Bottom of the lowest band, from local energies, in a hexagonal lattice with plane group p3m1

A particle in the infinite continuum has H = −∇² + V, where

V = −0.3 C₁ − 0.1 C₂ + 0.2 C₃
C₁ = sin x − sin y − sin(x − y)
C₂ = cos 2x + cos 2y + cos(2x − 2y)
C₃ = sin 2x − sin 2y − sin(2x − 2y)

The coordinates are the phases bᵢ·r of the cell's reciprocal basis, so ∇² = ∂x² + ∂x∂y + ∂y², with energies in units of ħ²b₁²/2m. Reciprocal vectors G = (h, j) have integer entries, and |G|² = h² + hj + j². Bound the least energy E₀, which is measured from V's mean.

Bounds are rounded outwards (lower ones down, upper ones up). Percentages come from the printed numbers.

Term by term V ≥ −(0.3×3 + 0.1×3 + 0.2×3) = −1.8, and subdividing the cell proves V ≥ v = −1.15. To improve on E₀ ≥ −1.15, write H = (∇ + ∇S)†·(∇ + ∇S) + ε, with S real and periodic. Here ε = V + ∇²S − |∇S|² is the local energy of exp(−S). The first term is nonnegative and annihilates exp(−S), so min ε ≤ E₀ ≤ max ε (Barta).

Build S from C₁, C₂ and C₃. Each symmetrized wave C below has −∇²C = tC, so its coefficient in ∇Cᵢ·∇Cⱼ is that in CᵢCⱼ times (tᵢ + tⱼ − t)/2.

wave | t | size at most
C₁ | 1 | 3
C₂ | 4 | 3
C₃ | 4 | 3
C₄ = cos x + cos y + cos(x − y) | 1 | 3
C₅ = cos(2x − y) + cos(x − 2y) + cos(x + y) | 3 | 3
C₆ = cos(3x − 2y) + cos(3x − y) + cos(2x − 3y) + cos(2x + y) + cos(x − 3y) + cos(x + 2y) | 7 | 6
C₇ = sin(3x − 2y) − sin(3x − y) + sin(2x − 3y) − sin(2x + y) − sin(x − 3y) + sin(x + 2y) | 7 | 6
C₈ = cos 3x + cos 3y + cos(3x − 3y) | 9 | 3
C₉ = sin 3x − sin 3y − sin(3x − 3y) | 9 | 3
C₁₀ = cos(4x − 2y) + cos(2x − 4y) + cos(2x + 2y) | 12 | 3
C₁₁ = cos 4x + cos 4y + cos(4x − 4y) | 16 | 3
C₁₂ = sin 4x − sin 4y − sin(4x − 4y) | 16 | 3

C₁² = 3/2 − C₄ + C₅ − (1/2) C₂, so |∇C₁|² = 3/2 − (1/2) C₄ − (1/2) C₅ + (1/2) C₂
C₁C₂ = −(1/2) C₁ + (1/2) C₇ + (1/2) C₉, so ∇C₁·∇C₂ = −C₁ − (1/2) C₇ − C₉
C₁C₃ = (1/2) C₄ − C₅ + (1/2) C₆ − (1/2) C₈, so ∇C₁·∇C₃ = C₄ − C₅ − (1/2) C₆ + C₈
C₂² = 3/2 + C₂ + C₁₀ + (1/2) C₁₁, so |∇C₂|² = 6 + 2 C₂ − 2 C₁₀ − 2 C₁₁
C₂C₃ = −C₃ + (1/2) C₁₂, so ∇C₂·∇C₃ = −2 C₃ − 2 C₁₂
C₃² = 3/2 − C₂ + C₁₀ − (1/2) C₁₁, so |∇C₃|² = 6 − 2 C₂ − 2 C₁₀ + 2 C₁₁

For S = s₁C₁ + s₂C₂ + s₃C₃, ε has mean −1.5 s₁² − 6 s₂² − 6 s₃², and its terms include C₁ times −0.3 − s₁ + 2 s₁s₂, C₂ times −0.1 − 4 s₂ − 0.5 s₁² − 2 s₂² + 2 s₃² and C₃ times 0.2 − 4 s₃ + 4 s₂s₃.

The coefficients −0.3, −0.025 and 0.05 would make ∇²S cancel V. Tuned for a term-by-term estimate, S = −0.23 C₁ − 0.031 C₂ + 0.048 C₃ gives
ε = −0.09894 − 0.05574 C₁ + 0.000236 C₂ + 0.002048 C₃ + 0.04853 C₄ + 0.00437 C₅ − 0.01104 C₆ + 0.00713 C₇ + 0.02208 C₈ + 0.01426 C₉ + 0.00653 C₁₀ − 0.002686 C₁₁ − 0.005952 C₁₂.
The waves add up to at most 0.5964 in size, so E₀ ≥ −0.696.

Tuned for the true minimum, S = −0.26 C₁ − 0.028 C₂ + 0.038 C₃ gives
ε = −0.114768 − 0.02544 C₁ − 0.02048 C₂ + 0.043744 C₃ + 0.05356 C₄ + 0.01404 C₅ − 0.00988 C₆ + 0.00728 C₇ + 0.01976 C₈ + 0.01456 C₉ + 0.004456 C₁₀ − 0.00132 C₁₁ − 0.004256 C₁₂.
At (π, 3π/2), ε ≈ −0.262, and subdivision proves −0.270 ≤ ε ≤ 0.22 everywhere.

Since min ε is concave in S, it can be maximized numerically, and then proved by subdivision. The listed waves join S in order of their terms' sizes in the last ε above. The shortfall is measured from the upper end of −0.15643957 ≤ E₀ ≤ −0.15643956, which Ritz's method and a Schur complement give in 501 fully symmetric functions (the ground state is positive, so it has that symmetry).

waves in S | rounded coefficients of C₁, C₂, C₃ | E₀ ≥ | relative shortfall | time
C₁, C₂ and C₃ | −0.26, −0.027, 0.038 | −0.268 | 71% | 44 ms
+ C₄, C₆ | −0.25, −0.029, 0.046 | −0.207 | 32% | 40 ms
+ C₇, C₈, C₉ | −0.28, −0.032, 0.039 | −0.170 | 8.7% | 83 ms
+ C₅, C₁₀, C₁₁, C₁₂ | −0.29, −0.032, 0.040 | −0.1607 | 2.7% | 0.1 s
+ 12 more from the previous row's ε | −0.29, −0.034, 0.042 | −0.15685 | 0.26% | 0.9 s
+ 24 more from the previous row's ε | −0.30, −0.034, 0.042 | −0.1564487 | 0.0058% | 3.2 s

Second-order perturbation theory gives −0.3²×(3/2)/1 − 0.1²×(3/2)/4 − 0.2²×(3/2)/4 ≈ −0.1538, which is provably too high, by about 1.7% of |E₀|.

Scale V by λ, and compare the first row's bound and relative shortfall with those of the Schur complement on the 6 functions of least t, which lowers λV among the rest to a floor proved afresh for each λ. Barta's bounds use the unrounded coefficients.

λ | E₀ at most | floor of λV | rounded coefficients in S | Barta | Schur
0.25 | −0.00950724 | −0.288 | −0.074, −0.0069, 0.012 | −0.01952 (105%) | −0.00950742 (0.0019%)
1 | −0.15643956 | −1.15 | −0.26, −0.027, 0.038 | −0.268 (71%) | −0.15660 (0.10%)
4 | −2.021 | −4.6 | −0.66, −0.058, 0.10 | −2.26 (12%) | −2.085 (3.2%)
16 | −12.79 | −18.4 | −1.6, −0.14, 0.22 | −13.03 (1.9%) | −16.0 (25%)

Barta's bound is the higher only at λ = 16.